The best shape of cluster for the spinless t–V model on the stacked Lieb lattice at n = 1/2

Spinless fermions move on an infinite three-dimensional lattice with sites A, B and C in each cell. Each cell's bonds, with the far end's cell offset in brackets, are of three types:
  α: A–B, A–C, B–A(1,0,0), C–A(0,1,0)
  β (between layers): A–A(0,0,1)
  γ (between layers): B–B(0,0,1), C–C(0,0,1)
Coordination numbers are 6 for A, and 4 for B and C.

  H = Σ_bonds [−t T_ij + V q_i q_j],

with T_ij = c†_i c_j + h.c. and q_i = n_i − ½. Here t = 1 and V = 6. There are n = 1/2 fermions per site, or 3/2 per cell, and e is the ground-state energy per site.

Which of these clusters of eight sites gives the highest lower bound on e? Sites are named by position, so B100 is site B of cell (1,0,0).
  (a) A000 B000 B001 A002 B002 A003 A004 A101
  (b) A011 B011 B012 B013 B014 C101 A110 A111
  (c) A000 A001 B001 B002 A003 B003 A004 A102
  (d) B000 A001 B001 A002 C002 A003 B003 B004
  (e) A011 B011 A012 B012 B013 C101 A110 A111
  (f) B011 B012 C101 A110 A111 B111 C111 A112
  (g) A000 B000 A001 B001 A002 B002 A100 A101
  (h) A000 B000 C000 A001 B001 C001 A002 B002
  (i) B010 B011 C100 C101 A110 B110 A111 B111

Bounds are rounded outwards (lower ones down, upper ones up). Gaps come from the printed numbers.

Averaging a ground state over the lattice's symmetries keeps its energy and gives equivalent terms equal means. The equivalent sites are B ~ C. So if a cluster operator h has the same total coefficient, for each type of term, as one cell of H, then 3e = ⟨h⟩, which is at least the lowest level λ of h over all sectors of particle number. Particle–hole symmetry makes a chemical potential unnecessary. A cluster's means refer to the lowest state of h, or to a mixture if there are several. A cell has four α bonds, one β bond and two γ bonds, so with the sites numbered as listed, equal weights are:
cluster | bonds | shape | weight of a bond (α, β, γ) | of a site (A, B)
(a) | α 12 38 45, β 46 67, γ 23 35 | tree | 4/3, 1/2, 1 | 1/5, 2/3
(b) | α 12 28 68, β 78, γ 23 34 45 | tree | 4/3, 1, 2/3 | 1/3, 2/5
(c) | α 23 48 56, β 12 57, γ 34 46 | tree | 4/3, 1/2, 1 | 1/5, 2/3
(d) | α 23 45 67, β 24 46, γ 13 78 | tree | 4/3, 1/2, 1 | 1/3, 2/5
(e) | α 12 28 34 68, β 13 78, γ 24 45 | 4-ring, four dangling sites | 1, 1/2, 1 | 1/4, 1/2
(f) | α 15 28 35 56 57, β 45 58, γ 12 | 4-ring, four dangling sites | 4/5, 1/2, 2 | 1/3, 2/5
(g) | α 12 27 34 48 56, β 13 35 78, γ 24 46 | three 4-rings | 4/5, 1/3, 1 | 1/5, 2/3
(h) | α 12 13 45 46 78, β 14 47, γ 25 36 58 | three 4-rings | 4/5, 1/2, 2/3 | 1/3, 2/5
(i) | α 15 27 35 47 56 78, β 57, γ 12 34 68 | three 4-rings | 2/3, 1, 2/3 | 1/2, 1/3

Upper bounds come from trial states. Uncorrelated sites, filled at random, have energy 0. A Hartree–Fock state in a doubled cell (densities that differ by up to 0.98 on equivalent sites) gives e ≤ −3.6021. Separate rods holding 11/14 of the bonds, in matrix-product states of bond dimension 50, give e ≤ −2.8616. A gap is the distance from a lower bound to −3.6021, relative to the energy 3.6021 gained over the uncorrelated sites.

N lists the particle numbers in one optimal mixture, with uncertified probabilities.
cluster | equal weights | optimized weights | gap | N | seconds
(a) | −4.1483 | −3.9597 | 9.9% | 3 (0.042), 4 (0.911), 5 (0.042), others (0.005) | 0.2
(b) | −3.8834 | −3.7496 | 4.1% | 3 (0.01), 4 (0.98), 5 (0.01) | 0.2
(c) | −3.9608 | −3.9581 | 9.9% | 3 (0.50), 5 (0.50) | <0.1
(d) | −4.0896 | −4.0408 | 12% | 3 (0.50), 5 (0.50) | <0.1
(e) | −3.7962 | −3.7198 | 3.3% | 3 (0.500), 5 (0.499), others (0.001) | 0.2
(f) | −3.8544 | −3.7219 | 3.3% | 2 (0.480), 3 (0.015), 4 (0.009), 5 (0.015), 6 (0.481) | 0.2
(g) | −3.7392 | −3.6807 | 2.2% | 4 (0.995), others (0.005) | 0.3
(h) | −3.7772 | −3.7094 | 3.0% | 4 (0.99), others (0.01) | 0.3
(i) | −3.7339 | −3.7339 | 3.7% | 4 | <0.1

Cluster (g) is best after optimization, while with equal weights (i) is best. Reweighting helps (a) most, by 0.1886.

The weights of (d) round to
  h = −3.14(T_23 + T_67)/2 − 0.86 T_45 − (T_24 + T_46)/2 − 2(T_13 + T_78)/2 + 24.27(q_2 q_3 + q_6 q_7)/2 − 0.27 q_4 q_5 + 6(q_2 q_4 + q_4 q_6)/2 + 12(q_1 q_3 + q_7 q_8)/2.
With 0, 1, 2, … fermions the lowest levels are about 10.50, 0.32, −9.83, −12.122, −12.00, −12.122, −9.83, 0.32, 10.50. The proved minimum gives e ≥ −12.1223/3 ≥ −4.0408.

The weights of (h) round to
  h = −0.61 T_12 − 0.09 T_13 − 1.03 T_45 − 1.89 T_46 − 0.38 T_78 − 0.52 T_14 − 0.48 T_47 − 0.94 T_25 − 0.06 T_36 − T_58 − 2.01 q_1 q_2 + 1.06 q_1 q_3 + 27.19 q_4 q_5 + 0.09 q_4 q_6 − 2.33 q_7 q_8 + 3.63 q_1 q_4 + 2.37 q_4 q_7 + 6.11 q_2 q_5 + 0.85 q_3 q_6 + 5.04 q_5 q_8.
The levels are about 10.50, −9.15, −10.43, −11.128, −11.128, −11.128, −10.43, −9.15, 10.50. The proved minimum gives e ≥ −11.1282/3 = −3.7094.

For (g), h is the sum over rows of the coefficient times the average of the operators.
operators | equal share | mean at equal shares (uncertified) | optimized coefficient, rounded
T_ij on α bonds, total −4:
  T_12 | 1/5 | 0.25 | −0.65
  T_27 | 1/5 | 0.25 | −0.08
  T_34 | 1/5 | 0.16 | −1.36
  T_48 | 1/5 | 0.18 | −1.52
  T_56 | 1/5 | 0.39 | −0.39
T_ij on β bonds, total −1:
  T_13 | 1/3 | 0.13 | −0.39
  T_35 | 1/3 | 0.08 | −0.39
  T_78 | 1/3 | 0.13 | −0.22
T_ij on γ bonds, total −2:
  T_24 | 1/2 | 0.14 | −1.01
  T_46 | 1/2 | 0.17 | −0.99
q_i q_j on α bonds, total 24:
  q_1 q_2 | 1/5 | −0.24 | −3.37
  q_2 q_7 | 1/5 | −0.24 | 2.31
  q_3 q_4 | 1/5 | −0.24 | 21.53
  q_4 q_8 | 1/5 | −0.24 | 7.66
  q_5 q_6 | 1/5 | −0.24 | −4.13
q_i q_j on β bonds, total 6:
  q_1 q_3 | 1/3 | −0.24 | 3.99
  q_3 q_5 | 1/3 | −0.23 | 4.18
  q_7 q_8 | 1/3 | −0.24 | −2.17
q_i q_j on γ bonds, total 12:
  q_2 q_4 | 1/2 | −0.22 | 7.58
  q_4 q_6 | 1/2 | −0.22 | 4.42
The levels are about 10.50, −10.62, −10.95, −11.044, −11.042, −11.044, −10.95, −10.62, 10.50. The proved minimum gives e ≥ −11.0442/3 = −3.6814. A separate certificate, not shown, has less rounded coefficients, and its own minimum over all particle numbers gives −3.6807. Equal weights let ⟨T_56⟩ exceed ⟨T_34⟩ by 0.23, and the optimum brings both to about 0.20.

The gap 0.0786 of (g) splits among the terms of H by the difference of their uncertified means:
term | coefficient per site | mean in the bound | in the best trial state | part of the gap
T_ij on α bonds | −4/3 | 0.19507 | 0.08108 | 0.152
T_ij on β bonds | −1/3 | 0.08215 | 0.06415 | 0.006
T_ij on γ bonds | −2/3 | 0.11283 | 0.10799 | 0.003
q_i q_j on α bonds | 8 | −0.24049 | −0.24266 | −0.017
q_i q_j on β bonds | 2 | −0.23764 | −0.24228 | −0.009
q_i q_j on γ bonds | 4 | −0.22969 | −0.24370 | −0.056

Two shapes can share H, each adding its own λ. Pairing (g) with (f) gives −3.6513, with (i) −3.6530, with (h) −3.6662, with (e) −3.6802 and with (b) −3.6804, and pairing it with (a), (c) or (d) gains nothing at this precision.

Result: −3.6513 ≤ e ≤ −3.6021, a gap of 1.4%. The lower bound comes from pairing (g) with (f), by a separate certificate that is not shown.

With V tripled, the optimized bounds become (a) −10.6508, (b) −10.5781, (c) −10.6522, (d) −10.6914, (e) −10.5716, (f) −10.5694, (g) −10.5597, (h) −10.5670 and (i) −10.5791, so the lead is unchanged.